Exactly solvable pieces for the spin-3/2 Heisenberg model on a modulated square lattice, J = (1/4, 3/4, 1)

Spins 3/2 sit on an infinite square lattice with a periodic pattern of couplings. Its 2D cell has six sites (A1, A2, B, C1, C2, D), and B(−1,0) is B shifted by (−1,0) cells. Each cell's twelve bonds form three symmetry classes:
class 1, J₁ = 1/4: A1–B, A1–B(−1,0), A2–B, A2–B(1,0) (making one-dimensional strands)
class 2, J₂ = 3/4: A1–C1, A1–C1(−1,0), A2–C2, A2–C2(1,0) (making chains)
class 3, J₃ = 1: C1–D(0,−1), C1–D(−1,−1), C2–D, C2–D(−1,0) (making one-dimensional strands)
H = Σ J Sᵢ·Sⱼ counts each bond once, with ħ = 1. Bound the ground-state energy per site, e.

Decimal bounds are rounded outwards (lower ones down, upper ones up). Gaps and percentages come from the printed numbers.

Let cₖ be the mean of ⟨S·S⟩ over class k. The classes have 2/3, 2/3 and 2/3 bonds per site, so e = (1/6)c₁ + (1/2)c₂ + (2/3)c₃. An operator inequality on a small piece, averaged over its symmetry copies, constrains c₁, c₂ and c₃ in any state. Minimizing e under such constraints gives a lower bound. A piece's sites are numbered as listed, and a sum of spins shares its letter with its quantum number.

Single bonds allow −15/4 ≤ c₁, c₂, c₃ ≤ 9/4, so e ≥ −5, with the optimum c = (−15/4, −15/4, −15/4).

Stars.
(a) On the four-arm star {A1, B, C1, B(−1,0), C1(−1,0)}, K = S₂+S₃+S₄+S₅ and T = S₁+K give S₁·K = (1/2)T(T+1) − (1/2)K(K+1) − 15/8, with minimum −21/2 at (K, T) = (6, 9/2) (next −9 at (5, 7/2), then −15/2 at (4, 5/2)). Its bonds 1–2, 1–4 (class 1) and 1–3, 1–5 (class 2) give 2c₁ + 2c₂ ≥ −21/2, which the last optimum's −15 violates.
(b) The four-arm star {D, C2, C1(0,1), C2(1,0), C1(1,1)} has the levels of (a). Its four bonds of class 3 give 4c₃ ≥ −21/2, which the last optimum's −15 violates.
(c) The four-arm star {C1, A1, A1(1,0), D(0,−1), D(−1,−1)} has the levels of (a). Its bonds 1–2, 1–3 (class 2) and 1–4, 1–5 (class 3) give 2c₂ + 2c₃ ≥ −21/2, which the last optimum's −15 violates.
By (a), (b) and (c), e = (1/12)(2c₁ + 2c₂) + (1/12)(4c₃) + (1/6)(2c₂ + 2c₃) ≥ −7/8 − 7/8 − 7/4 = −7/2, now at c = (−21/8, −21/8, −21/8).

Complete multipartite pieces.
(d) On the square {A1, A2(−1,0), B, B(−1,0)} (opposite corners first), K = S₁+S₂, L = S₃+S₄ and T = K+L give K·L = (1/2)T(T+1) − (1/2)L(L+1) − (1/2)K(K+1), with minimum −12 at (K, L, T) = (3, 3, 0) (next −11 at (3, 3, 1)). Its four bonds of class 1 give 4c₁ ≥ −12, which the last optimum's −21/2 satisfies.
They gain nothing, as c = (−21/8, −21/8, −21/8) still satisfies all 4 inequalities kept for these pieces. The others aren't listed here.

Trial states give upper bounds.
Put B, C1 and C2 down and A1, A2 and D up in every cell. Then 4 of 4, 4 of 4 and 4 of 4 bonds are antiparallel, so c = (−9/4, −9/4, −9/4) and e ≤ −3.
On each antiparallel bond, with i up and j down, now apply exp(−2iθ SˣᵢSʸⱼ), and write s = sin θ, u = cos θ. These gates commute, and a partner of spin S shortens a site's mean spin by u^(2S). Summing 2S over a site's partners gives m = 12. With g = uᵐ⁻¹, a gated bond's ⟨S·S⟩ is multiplied by gᵢgⱼ + s(gᵢ + gⱼ):
  c₁ = −(9/4)u²² − (9/2)su¹¹
  c₂ = −(9/4)u²² − (9/2)su¹¹
  c₃ = −(9/4)u²² − (9/2)su¹¹
At s = 0.09, c ≈ (−2.4447, −2.4447, −2.4447) and e ≤ −3.2596.

Each row keeps the pieces above it, except in the last column. Gaps run from the exact fractions above to the −3.2596 of the gated state, relative to its magnitude.
pieces added | inequalities kept for these pieces (the strongest for each left side) | e ≥ | gap | e ≥ from these and single bonds
single bonds | 6 | −5.0000 | 53% | −5.0000
stars | 9 | −3.5000 | 7.4% | −3.5000
complete multipartite pieces | 4 | −3.5000 | 7.4% | −4.0000
The last column also rests on:
  2c₂ + 2c₃ ≥ −12, from equal weights on the square {A1, D(−1,−1), C1, C1(−1,0)} (opposite corners first)
  4c₃ ≥ −12, from equal weights on the square {C1, C2(0,−1), D(0,−1), D(−1,−1)} (opposite corners first)
  for complete multipartite pieces, e = (1/24)(4c₁) + (1/4)(2c₂ + 2c₃) + (1/24)(4c₃) ≥ −1/2 − 3 − 1/2 = −4
Of the inequalities kept in all rows together, seven aren't printed above, as no bound in the table needs them.

So −3.5000 ≤ e ≤ −3.2596. The gated state leaves slack 0.7212 in (a), 0.7212 in (b) and 0.7212 in (c). Multiplied by 1/12, 1/12 and 1/6, that is 25%, 25% and 50% of the gap of 0.2404. With e ≤ −3.2596, single bonds and the lettered inequalities force −3.000 ≤ c₁ ≤ −1.182; −3.347 ≤ c₂ ≤ −2.019; −2.625 ≤ c₃ ≤ −1.903.